Is there a gap in a qutrit chain with the moves 011 ↔ 110 and 102 ↔ 201?

Each site of an infinite chain has the states |0⟩, |1⟩, |2⟩, and H = Σhᵢ, where hᵢ acts on 3 consecutive sites as P₁ + P₂ + P₃, with orthogonal projectors on
P₁: |011⟩ − 2|110⟩
P₂: 2|102⟩ − |201⟩
P₃: the span of |112⟩, |120⟩
Bound Δ, the infimum of the positive spectrum over all finite defects and domain walls between zero-energy states.

All bounds are rounded outwards (lower ones down, upper ones up). The percentage width comes from the printed bounds, as does the percentage after “at least”, which is rounded down.

The moves conserve the counts N(1) and N(2). Up to period 3, the repeating patterns on which no term acts are 0, 1, 2, 01, 02, 12, 001, 002, 022 and 122.

Upper bounds. H maps a finite defect in such patterns only to other shapes and positions of it, and any positive level among these is at least Δ (z is the Bloch phase per step, tried at ±1). A search of hundreds of defects for low levels gave these examples:
- …111 222… cannot move. On it H = 1.
- …222 012 000… and …222 1022 000… form a closed class, which stays in place. On it 5H = [[6,−2], [−2,4]]. Here the lowest level is (5 − √5)/5 ≤ 0.5528.
- …111 0 111… only hops, in steps of 2. On it 5H = 5 − 2z − 2z⁻¹. At z = 1 this is 1/5.
- …0202 11 000… reaches more than 1000 shapes. Keeping 3, 10, 40, 200, 1000 of them, always adding the narrowest neighbour (widths up to 3, 8, 28, 134, 668), and minimizing ⟨H²⟩/⟨H⟩, which ignores zero modes, gives Δ ≤ 0.611, 0.239, 0.19831, 0.197325, 0.197325.

On 4 sites, h₁+h₂ splits the strings on which it acts into connected classes:
0011 0110 1100: [[1,−2,0], [−2,5,−2], [0,−2,4]]/5, eigenvalues 0, 3/5, 7/5
0102 0201 (and 5 more with this spectrum): [[4,−2], [−2,1]]/5, eigenvalues 0, 1
0112 1102 1201: [[6,−2,0], [−2,8,−2], [0,−2,6]]/5, eigenvalues 4/5, 6/5, 2
0120 (and 7 more with this spectrum): 1
1021 2011 2110: [[4,−2,0], [−2,2,−2], [0,−2,4]]/5, eigenvalues 0, 4/5, 6/5
1120: 2

On 5 sites, h₁+h₂+h₃ has these lowest classes:
00011 00110 01100 11000: [[1,−2,0,0], [−2,5,−2,0], [0,−2,5,−2], [0,0,−2,4]]/5, characteristic polynomial x(x − 1)(25x² − 50x + 17), eigenvalues 0, (5 − 2√2)/5, 1, (5 + 2√2)/5
00111 01101 11001 (and 5 more with this spectrum): [[1,−2,0], [−2,5,−2], [0,−2,4]]/5, eigenvalues 0, 3/5, 7/5
00112 01102 01201 11002: [[6,−2,0,0], [−2,9,−2,−2], [0,−2,6,0], [0,−2,0,4]]/5, characteristic polynomial (x − 1)(5x − 6)(25x² − 70x + 32), eigenvalues (7 − √17)/5, 1, 6/5, (7 + √17)/5
01112 11012 (and 1 more with this spectrum): [[6,−2], [−2,4]]/5, characteristic polynomial 5x² − 10x + 4, eigenvalues (5 − √5)/5, (5 + √5)/5
01121 11021 12011 12110 (and 1 more with this spectrum): [[6,−2,0,0], [−2,8,−2,0], [0,−2,7,−2], [0,0,−2,4]]/5, characteristic polynomial (5x² − 10x + 4)(25x² − 75x + 48), eigenvalues (5 − √5)/5, (15 − √33)/10, (5 + √5)/5, (15 + √33)/10
10210 20011 20110 21100: [[4,0,−2,0], [0,1,−2,0], [−2,−2,6,−2], [0,0,−2,4]]/5, characteristic polynomial x(5x − 4)(25x² − 55x + 22), eigenvalues 0, (11 − √33)/10, 4/5, (11 + √33)/10

A short certificate, checked exactly, is M = 0.25{h₁,h₂} + 0.45{h₂,h₃} + 0.3{h₃,h₄} + 0.52{h₁,h₃} + 0.48{h₂,h₄} + {h₁,h₄} + ΣᵢΣ_P aᵢ(P) Pᵢ ≥ 0, where h = ΣP:
projector | a₁, a₂, a₃, a₄ | 1 − Σa
P₁ | 0.22, 0.25, 0.28, 0.19 | 0.06
P₂ | 0.42, 0.2, 0.13, 0.19 | 0.06
P₃ | 0.2, 0.25, 0.25, 0.24 | 0.06
The anticommutators have total weight 1 at each distance up to 3, as in H², and farther terms commute and have products ≥ 0. So the translates of M add up to at most H² − 0.06H, and Δ ≥ 0.06.

Lower bounds. Let εₘ be the least nonzero level of m consecutive terms with open ends. Terms more than 2 apart commute, so their products are ≥ 0, and ‖h‖ ≤ 1. Squaring the block and adding its translates, as Knabe did, then gives Δ ≥ (mεₘ − 2²)/(m − 2), which no length below makes positive. More flexibly, a semidefinite program makes Σᵢⱼhᵢhⱼ/(m − |i − j|) − γΣhᵢ/m + Y⊗1 − 1⊗Y ≥ 0 on the block, where Y acts on the excited states of m − 1 terms, within each class of strings that they connect. Over all translates Y cancels and only distant products are missing, so H² ≥ γH and Δ ≥ γ.
m | largest matrix | εₘ ≥ | in the class of | unknowns in Y | γ | seconds
3 | 4 | 0.4343 | 00011 | 27 | 0.138 | 0.2
4 | 6 | 0.3527 | 000011 | 140 | 0.1886 | 0.9
5 | 10 | 0.3021 | 1021000 | 623 | 0.197324 | 3
6 | 15 | 0.2706 | 10210000 | – | not run | 0.6

What mattered at m = 5. Each version of that inequality is limited by a worst block state (uncertified), whose products at distance 0, 1, … add up to about the best γ, in units of its energy. With Y = 0 it has 16, 6, 52, ≈0, 26% of its energy on successive terms, whereas Y forces equal shares.
version | % of its energy in the leading parts of h | products by distance | γ
Y = 0 | P₁: 58, P₃: 26, P₂: 16 | 1.000, −0.130, −0.930, ≈0, ≈0 | none
no products beyond distance 2 | P₁: 43, P₂: 38, P₃: 19 | 1.000, −0.136, −0.688 | 0.176
full | P₁: 62, P₂: 38 | 1.000, −0.220, −0.583, ≈0, ≈0 | 0.197324

So 0.197324 ≤ Δ ≤ 0.197325, a width of under 0.001% of the upper bound. The level ε₆ exceeds Δ by at least 37%.